Beyond T2 with three-electron density matrices: HBeBr with Be–Br at 3.3 Å, (8e, 7o)

The model geometry is linear, with these bond lengths in Å: Be–Br 1.97; Be–H 1.33. From there Be–Br is set to 3.3 Å, the pieces moving rigidly. H is the Coulomb Hamiltonian of 8 electrons in the 7 natural orbitals of a ¹A₁ CASSCF/cc-pVDZ solution, with 16 inner orbitals (9 a₁, 1 a₂, 3 b₁, 3 b₂) kept full. This finite model is defined by its integrals in double precision, and its lower bounds say nothing about the continuum.

Orbitals (C2v labels; main atomic weights; outer means beyond the valence shells):
1 (a₁): Br 4sσ
2 (b₁), 3 (b₂): Br 4pπ
4 (a₁): σ(Be–Br); Br 4p 73%, Be 2s 17%
5 (a₁): σ*(Be–Br); Be 2s 38%, Be 2p 27%, Br 4p 27%
6 (b₁), 7 (b₂): outer Br dπ

The determinant Φ with occupations |2222000⟩ lies at −2587.5280 hartree. E is H's lowest singlet eigenvalue, in millihartree (mEh) from there, and −E will be called the correlation energy. How much of the gap that the two-electron conditions leave do the four three-electron conditions close, and which of them matter?

Energy bounds are rounded outwards (lower ones down, upper ones up). The gaps and percentages that follow come from the printed numbers, except the last sentence's shares, which are rounded to add up to 100%.

⟨H⟩ is linear in the one- and two-electron density matrices (the moments), so its minimum under conditions that every state obeys is a lower bound, here certified in interval arithmetic. The minimizing moments are called the optimum. With annihilators a, occupations n = a†a and their total N, ⟨B†B⟩ ≥ 0 for any linear combination B of monomials aa (D), a†a† (Q) or a†a (G). For aaa (T1) or a†aa (T2), the three-electron terms cancel in ⟨B†B + BB†⟩ ≥ 0. The moments are spin-invariant, and obey the sum rules ⟨X(N − 8)⟩ = ⟨XS_z⟩ = 0 for X = 1 or a†a.

Full CI (142 ¹A₁ functions) gives a state Ψ with the leading weights |2222000⟩ 0.918, |2220200⟩ 0.067, |2112011⟩ 0.0022, |1122110⟩ 0.0021, |1212101⟩ 0.0021, |2022020⟩ 0.0016. Ψ proves E ≤ −57.6353 and is numerically exact, so a lower bound's gap to that is its own slack. With two-electron moments alone:
conditions | E ≥ | gap | gap over −E | seconds
DQG | −65.66 | 8.0247 | 14% | 0.09
DQG+T1 | −60.71 | 3.0747 | 5.3% | 0.2
DQG+T1+T2 | −57.7373 | 0.1020 | 0.18% | 0.9

T1 and T2 each ask only that a sum of two squares be positive. With three-electron moments as further unknowns, each square can be held positive alone: ⟨B†B⟩ ≥ 0 for B of type aaa (D3) and a†a†a† (Q3), which add up to T1, and a†aa (E3) and a†a†a (F3), which add up to T2. The sum rules, now also with X = a†a†aa, tie the 56 electron triples to the 28 pairs. The unknowns grow from 209 to 2,027, and the new conditions are matrices of these sizes, by spatial symmetry.
operators | a₁ | a₂ | b₁ | b₂
D3, Q3, spin 1/2 | 32 | 24 | 28 | 28
D3, Q3, spin 3/2 | 7 | 12 | 8 | 8
E3, F3, spin 1/2 | 99 | 72 | 86 | 86
E3, F3, spin 3/2 | 39 | 36 | 36 | 36

Each line below adds some of them to DQG+T1+T2. An eigenvalue is the least value of a condition's mean square over B with coefficients of norm 1, and the last column has those below −10⁻⁵ of the conditions left out, at the optimum found. That optimum is uncertified. Its three-electron moments do not enter ⟨H⟩ and need not be unique, so one violated inequality can sometimes be mended at no cost, even where the whole condition cannot.
added | E ≥ | gap over −E | share of the DQG+T1+T2 gap closed | seconds | eigenvalues
D3 and Q3 | −57.7368 | 0.18% | 0.5% | 7.7 | E3 −0.0013, F3 −0.0016
E3 | −57.6853 | 0.087% | 51% | 9.9 | Q3 −0.00030, F3 −0.00050
F3 | −57.6573 | 0.038% | 78% | 10 | D3 −0.00003, E3 −0.00009
E3 and F3 | −57.6427 | 0.013% | 93% | 11 | –
all four | −57.6423 | 0.012% | 93% | 12 | –

With D3 and Q3, the optimum violates F3, for example on orbitals 1 [Br 4sσ], 2 [Br 4pπ], 4 [σ(Be–Br)], 5 [σ*(Be–Br)] and 6 [outer Br dπ]. Take B₁ = a†₅↓a†₆↑a₄↓, B₂ = a†₄↑a†₆↑a₅↑, B₃ = a†₂↑a†₂↓a₆↓ and B₄ = a†₁↑a†₁↓a₆↓.
rounded mean of | Ψ | optimum
B₁†B₁ = n₄↓(1−n₅↓)(1−n₆↑) = n₄↓ − n₄↓n₅↓ − n₄↓n₆↑ + n₄↓n₅↓n₆↑ | 0.92383 | 0.92354
B₂†B₂ = (1−n₄↑)n₅↑(1−n₆↑) | 0.06806 | 0.06816
B₃†B₃ = (1−n₂↑)(1−n₂↓)n₆↓ | 0.00176 | 0.00178
B₄†B₄ = (1−n₁↑)(1−n₁↓)n₆↓ | 0.00027 | 0.00027
B₁†B₂ = (1−n₆↑)a†₄↑a†₄↓a₅↓a₅↑ | −0.24851 | −0.24871
B₁†B₃ = a†₄↓a₆↑a₅↓a†₂↑a†₂↓a₆↓ = a†₂↑a†₂↓a†₄↓a₆↓a₆↑a₅↓ | −0.00024 | −0.00193
B₁†B₄ = a†₄↓a₆↑a₅↓a†₁↑a†₁↓a₆↓ = a†₁↑a†₁↓a†₄↓a₆↓a₆↑a₅↓ | −0.00060 | 0.00047
B₂†B₃ = a†₅↑a₆↑a₄↑a†₂↑a†₂↓a₆↓ = a†₂↑a†₂↓a†₅↑a₆↓a₆↑a₄↑ | 0.00008 | −0.00022
B₂†B₄ = a†₅↑a₆↑a₄↑a†₁↑a†₁↓a₆↓ = a†₁↑a†₁↓a†₅↑a₆↓a₆↑a₄↑ | 0.00014 | 0.00054
B₃†B₄ = n₆↓a†₁↑a†₁↓a₂↓a₂↑ | 0.00067 | 0.00067
For B = B₁ + 4B₂ + 3B₃ − 6B₄, the last column gives ⟨B†B⟩ = 0.92354 + 16×0.06816 + 9×0.00178 + 36×0.00027 − 8×0.24871 − 6×0.00193 − 12×0.00047 − 24×0.00022 − 48×0.00054 − 36×0.00067 = −0.02238, against 0.02711 in Ψ. T2 lets this pass, because the optimum's ⟨BB†⟩ is about 45, which makes up for it. Imposing this 4×4 block alone gains next to nothing.

With E3, the optimum violates F3, for example on orbitals 1 [Br 4sσ], 2 [Br 4pπ] and 4 [σ(Be–Br)]. Take B₁ = a†₁↑a†₂↑a₄↓ and B₂ = a†₁↑a†₄↑a₂↓.
rounded mean of | Ψ | optimum
B₁†B₁ = (1−n₁↑)(1−n₂↑)n₄↓ = n₄↓ − n₁↑n₄↓ − n₂↑n₄↓ + n₁↑n₂↑n₄↓ | 0.00016 | 0.00018
B₂†B₂ = (1−n₁↑)n₂↓(1−n₄↑) | 0.00008 | 0.00008
B₁†B₂ = −(1−n₁↑)a†₄↑a†₄↓a₂↓a₂↑ | −0.00001 | −0.00020
In the last column the cross term's size exceeds the Cauchy–Schwarz limit √(0.00018×0.00008) = 0.00012. For B = B₁ + B₂, ⟨B†B⟩ = 0.00018 + 0.00008 − 2×0.00020 = −0.00014, against 0.00022 in Ψ. T2 lets this pass, because the optimum's ⟨BB†⟩ is about 0.065, which makes up for it. Imposing this 2×2 block alone gains next to nothing.

The optima can be compared with Ψ. In this selection, n with no arrow counts both spins.
rounded mean of | Ψ | all four | DQG+T1+T2 | DQG
n₁ | 1.994 | 1.994 | 1.993 | 1.991
n₂, n₃ | 1.990 | 1.990 | 1.990 | 1.982
n₄ | 1.860 | 1.860 | 1.860 | 1.853
n₅ | 0.143 | 0.143 | 0.144 | 0.163
n₆, n₇ | 0.011 | 0.011 | 0.011 | 0.015
a†₅↑a†₅↓a₄↓a₄↑ | −0.249 | −0.249 | −0.249 | −0.251
a†₆↑a†₆↓a₂↓a₂↑ | −0.042 | −0.042 | −0.042 | −0.046
a†₆↑a†₆↓a₄↓a₄↑ | −0.023 | −0.023 | −0.023 | −0.042

So −57.6423 ≤ E ≤ −57.6353. The three-electron conditions divide the gap by about 0.1020/0.0070 = 15, for 13 times the run time. What is left is the sum of the certificate's squares in Ψ. In the one found, before rounding, E3 holds 53%, F3 holds 42% and Q3 holds 5%.